Closing an energy window from both sides: one C=N bond and one C–N σ bond of formamidine

Formamidine (CH₄N₂, SMILES NC=N, with its heavy atoms numbered from the left). Bond lengths in Å: N1–C 1.36; C–N3 1.26. We keep 6 electrons in 6 localized RHF/cc-pVDZ orbitals, and freeze the other 18. Filled in the mean field: 1 = σ(C–N3), 2 = σ(N1–C), 3 = π(C–N3). Empty: 4 = πx*(C–N3), 5 = σ*(N1–C), 6 = σ*(C–N3).

H = Σ h_pq E_pq + ½ Σ (pq|rs)(E_pq E_rs − δ_qr E_ps), where E_pq = a_p†a_q + b_p†b_q, and a and b annihilate up and down electrons. Our bounds are for this finite model, defined by these rounded integrals, with h_pq = h_qp, (pq|rs) = (qp|rs) = (rs|pq) and all others zero. Repulsion integrals under 10 were replaced by their mean field. All energies are in millihartree.
h11 = −3756, h22 = −3247, h33 = −2729, h44 = −2458, h55 = −2132, h66 = −2277, h12 = −91, h15 = 8, h16 = −16, h23 = −3, h25 = 254, h26 = −62, h34 = −67, h45 = −8, h56 = 69
(11|11) = 840, (11|22) = 403, (11|33) = 581, (11|44) = 540, (11|55) = 457, (11|66) = 741, (22|22) = 803, (22|33) = 344, (22|44) = 444, (22|55) = 705, (22|66) = 424, (33|33) = 524, (33|44) = 483, (33|55) = 375, (33|66) = 552, (44|44) = 518, (44|55) = 473, (44|66) = 545, (55|55) = 686, (55|66) = 475, (66|66) = 714
(13|13) = 74, (14|14) = 24, (15|15) = 19, (16|16) = 161, (24|24) = 18, (25|25) = 163, (26|26) = 16, (34|34) = 134, (35|35) = 10, (36|36) = 31, (45|45) = 30, (46|46) = 41, (56|56) = 29
(11|15) = 22, (11|16) = −45, (11|25) = −94, (11|26) = 27, (11|34) = −28, (22|15) = −30, (22|16) = 81, (22|25) = 50, (22|26) = −15, (22|34) = 96, (33|15) = 10, (33|16) = −50, (33|25) = −63, (33|26) = 17, (33|34) = −58, (44|16) = 11, (44|25) = −68, (44|34) = 16, (55|15) = −19, (55|16) = 87, (55|25) = 13, (55|26) = −11, (55|34) = 95, (66|15) = 18, (66|16) = −38, (66|25) = −97, (66|26) = 18, (66|34) = −23
(12|15) = −10, (12|16) = 11, (12|25) = −10, (12|56) = −12, (13|24) = 13, (13|45) = −14, (13|46) = 49, (14|36) = 27, (14|45) = −10, (15|56) = 18, (16|25) = −30, (16|34) = 112, (16|56) = 12, (23|24) = 10, (23|45) = −14, (24|35) = −11, (24|45) = −17, (24|46) = 11, (25|34) = −27, (26|56) = −18, (34|56) = 11, (35|45) = 15, (45|46) = −12

We want a narrow window on the energy E of the lowest singlet. Is the lower bound or the trial state more at fault? The variational 2-RDM (two-electron reduced density matrix) lower bound, or bootstrap, is a semidefinite program. Its unknowns are the one- and two-body moments (expectation values), and it minimizes ⟨H⟩ under conditions that the true state meets. The moments that it finds, the minimizer, need not be those of any state. They can be taken real, and averaged over spin rotations. We start with the sum rules ⟨N⟩ = 6, ⟨E_pq N⟩ = 6⟨E_pq⟩ and ⟨S²⟩ = 0, and with ⟨O†O⟩ ≥ 0 for every O that removes two electrons (the P condition), adds two (Q) or moves one (G). At each step we try further conditions, going on to larger ones, up to a limit, if none gains much. We shortlist them by their results, and from that list keep the cheapest that gains at least two thirds as much as the best. We then try some larger trial states, and take the smallest that would gain more than that condition did. As if full CI were out of reach, we allow at most 148 coefficients.

For orbital 1, say, α1 = a1†a1, β1 = b1†b1, α1′ = 1 − α1, n1 = E11, m1 = 2 − n1, S1 is its spin, and z1, s1 and d1 project on zero, single and double occupation. A configuration lists the number of electrons in each orbital. The upper bound comes from a cheap configuration-interaction (CI) trial state, here CI in the configurations 222000, 220200, 121101, 202020, 022002 and 211110, at −12188.337. Its main configurations, with their weights rounded down, are 222000 96.7%, 220200 1.8%, 121101 0.67%, 202020 0.42%, 022002 0.25%, 211110 0.05%. We start from the minimizer's likeliest configuration, and add others, now and later, in order of their gains in perturbation theory. Numbers are computed in floating point unless they are called proved. Proved bounds are rounded outwards. Unproved energies and gains can be off by 1 in their last digit, as we round them so that they add up. Working uses the printed numbers, an expectation value given without working uses the unrounded moments, and a 0 may be a small number rounded.

Step 1. P, Q and G give −12196.091, which leaves a gap of 7.754. We show a few of the moments, rounded, in units of 10⁻⁴. We mostly pick ones that differ a lot from the trial state's, or that a test below depends on.
moment | meaning | trial state | minimizer
d6 | σ*(C–N3) doubly occupied | 26 | 36
m3 | holes in π(C–N3) | 444 | 573
n4 | electrons in πx*(C–N3) | 444 | 573
z2 | σ(N1–C) empty | 43 | 55
S2·S3 | spin correlation of σ(N1–C) and π(C–N3) | −4 | −12
S4·S6 | spin correlation of πx*(C–N3) and σ*(C–N3) | −28 | −40
E43² | a pair from π(C–N3) to πx*(C–N3) | −2680 | −2981
Against the trial state, the minimizer changes the terms of H that move no electrons by +12.34. Among the others, it saves most on moving a pair from π(C–N3) to πx*(C–N3) (−4.05), then two electrons from σ(C–N3) and π(C–N3) to πx*(C–N3) and σ*(C–N3) (−3.49), then two electrons from σ(C–N3) and σ(N1–C) to σ*(N1–C) and σ*(C–N3) (−2.38).
With K = n4 + n5 + n6 electrons excited, ⟨K(K − 1)⟩/⟨K⟩ would be 1 for double excitations alone. It is 1.00 in the trial state and 1.36 in the minimizer, whose excitations come in larger bunches.

Erdahl's T1 condition is ⟨O†O + OO†⟩ ≥ 0 for any sum O of products of three annihilators. The three-body terms cancel. T2 is like T1, but for products of a creator followed by two annihilators. The negative eigenvalues of the whole T1 matrix, over spin orbitals, add up to −628 in those units, with most weight on products of the orbitals 245 (13%), 136 (10%), 235 (6%) and 134 (6%). Those of T2 add up to −3127, led by 3†25 (4%), 4†34 (3%), 4†16 (3%) and 2†24 (3%).

To find the numbered tests, we scan thousands of simple inequalities at the minimizer, and pick a few that it breaks, favouring short ones with a large estimated gain.

(1) The spin of σ*(C–N3) can't pair fully with σ(C–N3) and πx*(C–N3) at once. They have spin j ≤ 1, and its product with a spin ½ is at least −(j + 1)/2. So S6·(S1 + S4) ≥ −s6.
⟨s6 + S1·S6 + S4·S6⟩ = 75 + (−46) + (−40) = −11, which is impossible. The trial state gives 0.6.

(2) An odd number of electrons in π(C–N3) leaves a net spin. With Y = m3 − 1 and T = 2 S2 + S3, Y + 2Tz is odd, so its square is at least 1, and averaging over rotations gives 3Y² + 4T² ≥ 3.
⟨Y²⟩ = ⟨1 − m3 + 2 z3⟩ = 10000 − 573 + 2(241) = 9909
⟨T²⟩ = ⟨3 s2 + ¾ s3 + 4 S2·S3⟩ = 3(5) + ¾(91) + 4(−12) ≈ 35
⟨3Y² + 4T² − 3⟩ = 3(9909) + 4(35) − 30000 = −133, which is impossible. The trial state gives 4.3.

Braces limit O to some orbitals. Doublet or quartet limits O to that spin. We can ask that a few orbitals have a positive reduced density matrix, with only the electron numbers and spins that the other orbitals can complete. Its higher moments are new unknowns, shared with any other condition on those orbitals.
A condition's cost is its number of Lagrange multipliers: one for an equation or inequality, and r(r + 1)/2 for each spin block with r rows, which makes 2034 for P, Q and G. Its least eigenvalue is that of its matrix at the current minimizer, in the moments' units, with a row for each distinct product of operators. Its gain is the rise in the bound when we add it and solve again. A density matrix has a row for each allowed state. Higher moments are chosen to make the least eigenvalue as large as possible, even where kept conditions share them.
To search for good orbitals for a type of condition, we estimate the gains of many choices, solve with up to three of the most promising, and list the best. Other candidates may just take the orbitals of a numbered test. In all we solve with 10 conditions, and list 6.
condition | cost | least eigenvalue | gain
(2) alone | 1 | – | 0.086
density matrix of {2,3} | 15 | −1.3 | 0.086
(1) for every choice of orbitals | 60 | – | 0.287
density matrix of {2,3,5} | 105 | −1.0 | 0.629
quartet T1 | 210 | −7.2 | 0.573
T1 on {1,3,4,6} | 220 | −20 | 1.103
We keep T1 on {1,3,4,6}, and the gap falls to 6.651.

We can also lower the upper bound. The trial state has 8 coefficients, one for each spin-adapted configuration, and we try some with more.
trial state | coefficients | fall in energy
the same CI with 112011 and 221100 added | 11 | 1.494
the same CI with 112011, 221100, 020202, 120201, 220002, 200220, 022200 and 101121 added | 18 | 3.391
CI with no singly occupied orbital (DOCI) | 20 | −13.739
multireference CISD (up to two electrons moved from 222000, 220200 or 121101) | 137 | 3.991
We move to the same CI with 112011 and 221100 added, at −12189.831, and the gap falls to 5.157.

Step 2.
moment | meaning | trial state | minimizer
d5 | σ*(N1–C) doubly occupied | 42 | 54
m2n4 | holes in σ(N1–C) times electrons in πx*(C–N3) | 5 | 93
m2n5 | holes in σ(N1–C) times electrons in σ*(N1–C) | 177 | 219
n4n5 | electrons in πx*(C–N3) times electrons in σ*(N1–C) | 5 | 91
E43² | a pair from π(C–N3) to πx*(C–N3) | −2750 | −2945
⟨K(K − 1)⟩/⟨K⟩ is 1.32, against 0.98 in the trial state.

The negative eigenvalues of T1 add up to −459, led by 235 (11%), 245 (10%), 234 (9%) and 156 (7%). Those of T2 add up to −2213, led by 4†25 (4%), 4†34 (3%), 3†25 (3%) and 5†25 (3%).

(3) W = S4·S5 − S3·S5 vanishes unless σ*(N1–C) has an unpaired electron. If only orbital 4 has one too, W ≥ −¾, and if only 3 has, W ≥ −¼. If both have, W is 0 in the quartet and ±½√3 in the doublets. So, rounding down, W ≥ −⅞ s5.
⟨⅞ s5 + S4·S5 − S3·S5⟩ = ⅞(3) + (−7) − 4 ≈ −8.4, which is impossible. The trial state gives 2.5. Mixing in 8.4/10.9 ≈ 77% of the trial state would repair it, so alone it can close at most that much of the gap.

(4) This tests the amplitude for moving a pair from σ(C–N3) to σ(N1–C) with the T1 operators u = a2b2a5, v = a1b1a5 and w = a3b3a5, writing (u,v) for ⟨u†v + vu†⟩.
(u,u) = ⟨α2β2α5 + α2′β2′α5′⟩ = ⟨½ n5 + z2 − ½ m2n5⟩ = ½(112) + 55 − ½(219) = 1.5
(v,v) = ⟨α1β1α5 + α1′β1′α5′⟩ = ⟨½ n5 + z1 − ½ m1n5⟩ = ½(112) + 33 − ½(70) = 54
(w,w) = ⟨α3β3α5 + α3′β3′α5′⟩ = ⟨½ n5 + z3 − ½ m3n5⟩ = ½(112) + 230 − ½(56) = 258
(u,v) = ⟨a2†b2†b1a1⟩ = ⟨½ E21²⟩ = ½(41) = 20.5
(u,w) = ⟨a3†b3†b2a2⟩ = ⟨½ E32²⟩ = ½(61) = 30.5
(v,w) = ⟨a3†b3†b1a1⟩ = ⟨½ E31²⟩ = ½(46) = 23
For O = 8u − 2v − w, (O,O) = 64(1.5) + 4(54) + 258 − 32(20.5) − 16(30.5) + 4(23) = −482, which is impossible. The trial state gives 521.

Three sets in braces give the orbitals for each of O's three factors.
We solve with 12 conditions, and list 7.
condition | cost | least eigenvalue | gain
(3) alone | 1 | – | 0.026
(4) with any coefficients | 6 | −7.6 | 0.314
density matrix of {2,3,5} | 105 | −0.75 | 0.344
T1 on {1,2,3,5} | 220 | −7.8 | 0.397
T1 on {2,5}{2,3,5}{2,4,5,6} | 281 | −13 | 0.726
density matrix of {1,2,5,6} | 860 | −0.62 | 1.278
T1 on {1,2,3,4,5} | 875 | −17 | 1.124
We keep the density matrix of {1,2,5,6}, and the gap falls to 3.879.

trial state | coefficients | fall in energy
the same CI with 020202 and 220002 added | 13 | 0.984
the same CI with 020202, 220002, 200220, 120201, 101121, 022200, 202200 and 022020 added | 20 | 2.101
CISDT (up to three electrons moved from 222000) | 120 | 1.369
multireference CISD (up to two electrons moved from 222000, 220200 or 121101) | 137 | 2.497
We move to the same CI with 020202, 220002, 200220, 120201, 101121, 022200, 202200 and 022020 added, at −12191.932, and the gap falls to 1.778.

Step 3.
moment | meaning | trial state | minimizer
m2m3 | holes in σ(N1–C) times holes in π(C–N3) | 10 | 65
m2n4 | holes in σ(N1–C) times electrons in πx*(C–N3) | 12 | 69
m2n5 | holes in σ(N1–C) times electrons in σ*(N1–C) | 187 | 207
E32² | a pair from σ(N1–C) to π(C–N3) | 21 | 67
E43² | a pair from π(C–N3) to πx*(C–N3) | −2837 | −2919
Against the trial state, the minimizer changes the terms of H that move no electrons by +3.64. Among the others, it saves most on moving a pair from π(C–N3) to πx*(C–N3) (−1.09), then a pair from σ(C–N3) to σ*(C–N3) (−0.75), then two electrons from σ(N1–C) and π(C–N3) to πx*(C–N3) and σ*(N1–C) (−0.71).
⟨K(K − 1)⟩/⟨K⟩ is 1.18, against 1.02 in the trial state.

The negative eigenvalues of T1 add up to −249, led by 245 (13%), 235 (12%), 346 (6%) and 344 (6%). Those of T2 add up to −1170, led by 3†25 (6%), 4†25 (6%), 4†34 (5%) and 3†34 (4%).

(5) This tests the amplitude for moving a pair from σ(N1–C) to π(C–N3) with the T1 operators u = a2b2a5 and v = a3b3a5.
(u,u) = ⟨α2β2α5 + α2′β2′α5′⟩ = ⟨½ n5 + z2 − ½ m2n5⟩ = ½(109) + 51 − ½(207) = 2
(v,v) = ⟨α3β3α5 + α3′β3′α5′⟩ = ⟨½ n5 + z3 − ½ m3n5⟩ = ½(109) + 224 − ½(62) = 247.5
(u,v) = ⟨a3†b3†b2a2⟩ = ⟨½ E32²⟩ = ½(67) = 33.5
For O = 9u − v, (O,O) = 81(2) + 247.5 − 18(33.5) = −193.5, which is impossible. The trial state gives 130. So alone it can close at most 193.5/323.5 ≈ 60% of the gap.

(6) This tests the amplitude for moving two electrons from σ(N1–C) and πx*(C–N3) to π(C–N3) and σ*(N1–C) with the T2 operators u = E32a5, v = E45a5 and w = E23a5.
(u,u) = ⟨m2 − ½ m2m3 − ½ m2n5 + ½ m3n5 − 2 S2·S3⟩ = 111 − ½(65) − ½(207) + ½(62) − 2(2) = 2
(v,v) = ⟨½ n4 + d5 − ½ n4n5⟩ = ½(538) + 50 − ½(63) = 287.5
(w,w) = ⟨m3 − ½ m2m3 + ½ m2n5 − ½ m3n5 − 2 S2·S3⟩ = 536 − ½(65) + ½(207) − ½(62) − 2(2) = 572
(u,v) = ⟨½ E32E54⟩ = ½(159) = 79.5
(u,w) = ⟨E32²⟩ = 67
(v,w) = ⟨½ E23E54⟩ = ½(21) = 10.5
For O = 7u − 2v − w, (O,O) = 49(2) + 4(287.5) + 572 − 28(79.5) − 14(67) + 4(10.5) = −1302, which is impossible. The trial state gives 592.

T2′ extends T2 by letting each of its two squares add its own single annihilators, on any of the same orbitals, to O. Three-positivity is ⟨O†O⟩ ≥ 0 for every O with terms of degree one and three, with the three-body moments as new unknowns.
We solve with 12 conditions, and list 8.
condition | cost | least eigenvalue | gain
(5) alone | 1 | – | 0.081
(5) with any coefficients | 3 | −2.6 | 0.082
T2 on {2,3,4}†{5}{2,3,5} | 141 | −13 | 0.274
quartet T1 | 210 | −2.0 | 0.040
T2′ on {2,3,5}†{2}{3,4,5} | 396 | −16 | 0.254
density matrix of {2,3,4,5} | 860 | −0.54 | 0.522
T1 on {1,2,3,4,5} | 875 | −14 | 0.433
three-positivity on {2,3,5} | 1094 | −9.6 | 0.194
We keep the density matrix of {2,3,4,5}, and the gap falls to 1.256.

trial state | coefficients | fall in energy
the same CI with 002022, 110211, 202002 and 210201 added | 25 | 0.226
the same CI with 002022, 110211, 202002, 210201, 011112, 122001, 211101 and 121110 added | 32 | 0.344
CISD (up to two electrons moved from 222000) | 55 | −1.094
multireference CISD (up to two electrons moved from 222000, 220200 or 121101) | 137 | 0.396
The condition gained more, so the trial state stays.

Step 4.
moment | meaning | trial state | minimizer
m3 | holes in π(C–N3) | 512 | 534
n4 | electrons in πx*(C–N3) | 510 | 533
m3n4 | holes in π(C–N3) times electrons in πx*(C–N3) | 925 | 968
E32² | a pair from σ(N1–C) to π(C–N3) | 21 | 37
E43² | a pair from π(C–N3) to πx*(C–N3) | −2837 | −2903

The negative eigenvalues of T1 add up to −70, led by 146 (13%), 235 (11%), 136 (9%) and 346 (7%). Those of T2 add up to −322, led by 4†34 (6%), 3†34 (5%), 3†16 (5%) and 4†16 (4%).

(7) This tests the amplitude for moving two electrons from π(C–N3) and πx*(C–N3) to σ(C–N3) and σ*(C–N3) with the T1 operators u = a3b3a4, v = b1a3a6 and w = a2b2a4.
(u,u) = ⟨α3β3α4 + α3′β3′α4′⟩ = ⟨½ n4 + z3 − ½ m3n4⟩ = 3
(v,v) = ⟨β1α3α6 + β1′α3′α6′⟩ = ⟨½ n6 + ¼ m1m3 − ¼ m1n6 − ¼ m3n6 − ⅓ S1·S3 − ⅓ S1·S6 + ⅓ S3·S6⟩ = 52
(w,w) = ⟨α2β2α4 + α2′β2′α4′⟩ = ⟨½ n4 + z2 − ½ m2n4⟩ = 304
(u,v) = ⟨−a6†b1†b3a4⟩ = ⟨−⅓ E13E64 − ⅙ E63E14⟩ = 12
(u,w) = ⟨a3†b3†b2a2⟩ = ⟨½ E32²⟩ = 18
(v,w) = 0
For O = 17u − 4v − w, (O,O) = 289(3) + 16(52) + 304 − 136(12) − 34(18) + 8(0) = −241, which is impossible. The trial state gives 171.

We solve with 16 conditions, and list 9. From a long list like this one we also drop some at random, but never the best of all.
condition | cost | least eigenvalue | gain
(7) with any coefficients | 6 | −0.73 | 0.024
density matrix of {1,4,6} | 105 | −0.08 | 0.039
T1 on {2,3}{4,6}{1,2,3} | 157 | −0.84 | 0.033
density matrices of {1,3,4}, {1,3,6}, {1,4,6} and {3,4,6} | 420 | −0.08 | 0.056
T1 on {3,4}{2,3,6}{1,2,4,6} | 480 | −1.9 | 0.087
T1 on {1,2,3,4,5} | 875 | −1.9 | 0.017
T1 on {1,2,3,4,6} | 875 | −3.0 | 0.171
quartet T2 on {1,2,3,4}†{1,3,4,5,6}{2,3,4,5,6} | 1830 | −3.5 | 0.199
all of T1 | 2695 | −5.0 | 0.285
The last addition has cut the gain of T1 on {1,2,3,4,5} from 0.433 to 0.017. We keep quartet T2 on {1,2,3,4}†{1,3,4,5,6}{2,3,4,5,6}, and the gap falls to 1.057.

trial state | coefficients | fall in energy
the same CI with 002022, 110211, 202002, 210201, 011112, 122001, 211101 and 121110 added | 32 | 0.344
CI with a fixed number of electrons in each group of orbitals (2 in {1,6}, 2 in {2,5}, 2 in {3,4}) | 37 | −0.551
multireference CISD (up to two electrons moved from 222000 or 220200) | 85 | 0.186
multireference CISD (up to two electrons moved from 222000, 220200 or 121101) | 137 | 0.396
We move to the same CI with 002022, 110211, 202002, 210201, 011112, 122001, 211101 and 121110 added, at −12192.276, and the gap falls to 0.713.

Step 5.
moment | meaning | trial state | minimizer
m3 | holes in π(C–N3) | 519 | 530
n4 | electrons in πx*(C–N3) | 518 | 529
m3n4 | holes in π(C–N3) times electrons in πx*(C–N3) | 938 | 958
E43² | a pair from π(C–N3) to πx*(C–N3) | −2854 | −2886
E61E43 | electrons from σ(C–N3) to σ*(C–N3) and from π(C–N3) to πx*(C–N3) | −1551 | −1585
Against the trial state, the minimizer changes the terms of H that move no electrons by +1.80. Among the others, it saves most on moving two electrons from σ(C–N3) and π(C–N3) to πx*(C–N3) and σ*(C–N3) (−0.68), then a pair from π(C–N3) to πx*(C–N3) (−0.42), then a pair from σ(C–N3) to σ*(C–N3) (−0.35).

The negative eigenvalues of T1 add up to −15, led by 344 (9%), 346 (9%), 156 (8%) and 136 (8%). Those of T2 add up to −111, led by 4†34 (8%), 3†34 (6%), 6†16 (4%) and 6†46 (4%).

We solve with 8 conditions, and list 5.
condition | cost | least eigenvalue | gain
quartet T1 | 210 | −0.44 | 0.005
density matrix of {1,3,4,6} | 860 | −0.06 | 0.099
all of T1 | 2695 | −1.4 | 0.107
T2′ on {1,2,3,6}†{3,4,6}{1,3,4,5,6} | 5322 | −5.3 | 0.240
three-positivity on {1,3,4,6} | 5732 | −1.4 | 0.065
We keep T2′ on {1,2,3,6}†{3,4,6}{1,3,4,5,6}, and the gap falls to 0.473.

trial state | coefficients | fall in energy
the same CI with 112020, 201120, 220020 and 202011 added | 36 | 0.072
the same CI with 112020, 201120, 220020, 202011, 112002, 022011, 111111 and 000222 added | 44 | 0.103
CI with at most two singly occupied orbitals | 110 | −16.888
multireference CISD (up to two electrons moved from 222000, 220200 or 121101) | 137 | 0.052
The condition gained more, so the trial state stays.

We stop here, at our limit of five steps.

These five additions cost 9092. Leaving out each addition in turn would lose 0.000, 0.302, 0.046, 0.064 and 0.240. So T1 on {1,3,4,6} could now be dropped. For comparison, with the last trial state, P, Q and G would leave 0.756 with all of T1 at a cost of 2695, or 0.226 with all of T2′ at a cost of 30201.

For the conditions that we kept, the Lagrange multipliers write H as a constant plus terms with nonnegative expectation values (a sum-of-squares certificate, too long to print). Rounding them and the trial state, checking in exact arithmetic and rounding the result outwards proves −12192.749 ≤ E ≤ −12192.276.
Evaluating the certificate in the trial state shows where the remaining gap is, rounded so as to add up: 0.020 in P, 0.026 in Q, 0.164 in G, 0.072 in the density matrix of {1,2,5,6}, 0.022 in the density matrix of {2,3,4,5}, 0.064 in quartet T2 on {1,2,3,4}†{1,3,4,5,6}{2,3,4,5,6} and 0.105 in T2′ on {1,2,3,6}†{3,4,6}{1,3,4,5,6}. The other condition has under 0.001. Full CI, which is affordable here, gives −12192.436, so 0.160 of the gap is the trial state's own error.